OH⁸⁺ at a bond length of 1.5, 3dσ state: a lower bound for an excited state, by cutting at its nodes

An electron moves around two fixed nuclei on the z axis: A, of charge 8, at z = −0.75, and B, of charge 1, at z = 0.75. Its distances are a from A and b from B. In atomic units, without the constant Coulomb energy between A and B,
  H = −∇²/2 + V, with V = −8/a − 1/b.
Use the prolate spheroidal coordinates λ = 2(a + b)/3 and μ = 2(a − b)/3, and let p = λ² − μ², so that λ ≥ 1, −1 ≤ μ ≤ 1 and V = 28μ/(3p) − 12λ/p. The eigenfunctions with angular momentum 0 about the axis can be taken to be a function of λ times a function of μ. E is the energy of the one with no nodes in λ and two nodes in μ, named here by its united-atom limit. Numerically, E ≈ −4.92639 (computed). The task is to prove E ≥ −4.93 without a basis set.

On functions of λ and μ, 1.125p(H + 4.93) acts as the sum of
  L = −(λ² − 1)∂²/∂λ² − 2λ∂/∂λ + 5.54625λ² − 13.5λ and
  M = −(1 − μ²)∂²/∂μ² + 2μ∂/∂μ + 10.5μ − 5.54625μ².
Let F be L's eigenvalue with no nodes, and G be M's with two nodes. If −4.93 is replaced by a higher energy, F + G falls, because p > 0, and it vanishes at E. So the claim is that F + G ≥ 0. Numerically F ≈ −5.54664 and G ≈ 5.55236, so the two lower bounds can afford to lose 0.00572 between them.

To bound an eigenvalue with n nodes, cut the range at any n points. Vanishing there is n conditions, so by the min–max principle the eigenvalue is at least the lowest of the pieces' own lowest eigenvalues, for functions that vanish at the cuts. Nothing is lost if the cuts are at the true nodes. By Barta's inequality, a piece's lowest eigenvalue is at least the infimum of w = Lφ/φ, or Mφ/φ, for any smooth φ that is positive inside it. Take φ to be exp(−S) times a factor that vanishes at the cuts, with separate coefficients in S on each piece. Each round works on one variable, and first tries moving its cuts, if any are free to move. If there are none, or that wins back too little of the loss, it adds a term instead. The terms to try are drawn at random from a short list, with some constants sized from the computed mean of λ. They are judged by the total over the pieces, since moving the cuts can share out a gain. Optimized values are only computed. The losses come from the printed numbers, as does the final percentage, which is rounded up.

λ needs no cut.
On λ ≥ 1, with φ = exp(−αλ),
  w = −α²(λ² − 1) + (2α − 13.5)λ + 5.54625λ².
The best choice is α ≈ 1.34, for which inf w ≈ −6.01.

First cut μ at the nodes of the united atom's spherical harmonic, μ = −0.58 and 0.58. With only μ in S, some piece has no bound (computed), so include μ² too.
On −1 ≤ μ ≤ −0.58, with φ = (−0.58 − μ) exp(−αμ − βμ²),
  w = 2β(1 − μ²) + (10.5 − 2α)μ − (4β + 5.54625)μ² − 2α(1 − μ²)/(−0.58 − μ) − 2μ/(−0.58 − μ) − 4βμ(1 − μ²)/(−0.58 − μ) − (1 − μ²)(α + 2βμ)².
The best choice is α ≈ −0.141 and β ≈ −0.875, for which inf w ≈ −8.2.
On −0.58 ≤ μ ≤ 0.58, with φ = (0.58 + μ)(0.58 − μ) exp(−αμ − βμ²),
  w = 2β(1 − μ²) + (10.5 − 2α)μ − (4β + 5.54625)μ² − (6μ² − 2)/((0.58 + μ)(0.58 − μ)) − 4αμ(1 − μ²)/((0.58 + μ)(0.58 − μ)) − 8βμ²(1 − μ²)/((0.58 + μ)(0.58 − μ)) − (1 − μ²)(α + 2βμ)².
The best choice is α ≈ 0.506 and β ≈ −0.447, for which inf w ≈ 4.3.
On 0.58 ≤ μ ≤ 1, with φ = (μ − 0.58) exp(−αμ − βμ²),
  w = 2β(1 − μ²) + (10.5 − 2α)μ − (4β + 5.54625)μ² + 2α(1 − μ²)/(μ − 0.58) + 2μ/(μ − 0.58) + 4βμ(1 − μ²)/(μ − 0.58) − (1 − μ²)(α + 2βμ)².
The best choice is α ≈ −0.934 and β ≈ 0.161, for which inf w ≈ 10.9.

Round 1. The bounds lose 0.46 on F and 14 on G, so work on G. The lowest piece is −1 ≤ μ ≤ −0.58. A piece's level rises as it shrinks, so adjust the cuts numerically, towards equal bounds. Rounded, the new cuts are at μ = −0.8662 and −0.2138, and inf w on the pieces is 5.363, 5.356 and 5.359.

Round 2. The bounds lose 0.46 on F and 0.20 on G, so work on F. The best S is about 1.34λ, for which w is −5.27, −5.93, −5.53, 5.58 and 65.21 at λ = 1, 1.3, 1.8, 3.2 and 5.8. Try another term in S:
  term | inf w
  1/λ | −5.6626
  λ³ | not tried, as it would send w to −∞ for large λ
  1/(2 + λ) | −5.5606
  ln(1 + λ) | −5.6151
  λ² | not tried, as it would send w to −∞ for large λ
Keep 1/(2 + λ), so that S = αλ + β/(2 + λ).

Round 3. The bounds lose 0.014 on F and 0.20 on G, so work on G. An attempt to move the cuts gains little. The piece whose bound is furthest below its own computed level is −0.2138 ≤ μ ≤ 1, where the best S is about 0.901μ − 0.14μ², for which w is 101.08, 5.93, 5.39, 5.57 and 5.49 at μ = −0.2, 0.1, 0.4, 0.7 and 0.9. Try another term in S:
  term | inf w on each piece
  1/(2 − μ) | 5.370, 5.391, 5.507
  1/(2 + μ) | 5.370, 5.381, 5.583
  μ⁴ | 5.370, 5.384, 5.522
  ln(1 + μ²) | 5.370, 5.391, 5.564
  ln(2 + μ) | 5.370, 5.383, 5.588
Keep ln(2 + μ), which has the highest total, so that S = αμ + βμ² + γ ln(2 + μ).

Round 4. The bounds lose 0.014 on F and 0.18 on G, so work on G. The lowest piece is −1 ≤ μ ≤ −0.8662. A piece's level rises as it shrinks, so adjust the cuts numerically, towards equal bounds. Rounded, the new cuts are at μ = −0.86732 and −0.22276, and inf w on the pieces is 5.5471, 5.5478 and 5.5475.

Round 5. The bounds lose 0.014 on F and 0.0053 on G, so work on F. The best S is about 2.1942λ + 8.8/(2 + λ), for which w is −5.521, −5.561, −5.532, −5.558 and −3.849 at λ = 1, 1.3, 1.8, 3.2 and 5.8. Try another term in S:
  term | inf w
  1/(1 + λ) | −5.54880
  ln(1 + λ) | −5.55305
  ln(λ) | −5.54739
  1/λ | −5.54729
Keep 1/λ, so that S = αλ + β/(2 + λ) + γ/λ.

Round 6. The bounds lose 0.00065 on F and 0.0053 on G, so work on G. An attempt to move the cuts gains little. The piece whose bound is furthest below its own computed level is −0.86732 ≤ μ ≤ −0.22276, where the best S is about 1.867674μ − 0.202773μ² − 0.306 ln(2 + μ), for which w is 5.5666, 5.5528, 5.5487, 5.5703 and 5.6109 at μ = −0.84, −0.69, −0.55, −0.4 and −0.27. Try another term in S:
  term | inf w on each piece
  ln(1 + μ²) | 5.5477, 5.5545, 5.5496
  μ³ | 5.5477, 5.5548, 5.5475
  1/(2 + μ) | 5.5477, 5.5542, 5.5476
Keep ln(1 + μ²), which has the highest total, so that S = αμ + βμ² + γ ln(2 + μ) + δ ln(1 + μ²).

Round 7. The bounds lose 0.00065 on F and 0.0047 on G, so work on G. The lowest piece is −1 ≤ μ ≤ −0.86732. A piece's level rises as it shrinks, so adjust the cuts numerically, towards equal bounds. Rounded, the new cuts are at μ = −0.86733 and −0.22265, and inf w on the pieces is 5.5493, 5.5505 and 5.5501.

The bounds are now about −5.54729 and 5.54934, whose sum is safely positive. So it is enough to prove F ≥ −5.548 and G ≥ 5.548. On each piece, try subsets of the terms, and keep the fewest that leave room for rounding. Round their coefficients one at a time, optimizing the rest again. With these rounded coefficients, each piece's inequality is one for a polynomial on an interval, and is proved by Bernstein subdivision:
  λ ≥ 1: φ = exp(−S) with S = 2.1695λ + 8.13/(2 + λ) + 0.063/λ gives w ≥ −5.548
  −1 ≤ μ ≤ −0.86733: φ = (−0.86733 − μ) exp(−S) with S = 9.04μ + 0.74μ² + 4.3 ln(1 + μ²) gives w ≥ 5.548
  −0.86733 ≤ μ ≤ −0.22265: φ = (0.86733 + μ)(−0.22265 − μ) exp(−S) with S = 1.7084μ − 0.091μ² − 0.085 ln(1 + μ²) gives w ≥ 5.548
  −0.22265 ≤ μ ≤ 1: φ = (0.22265 + μ) exp(−S) with S = 6.554μ − 0.977μ² − 12 ln(2 + μ) − 0.08 ln(1 + μ²) gives w ≥ 5.548
Hence F + G ≥ 0, and E ≥ −4.93, which is within 0.074% of the computed E.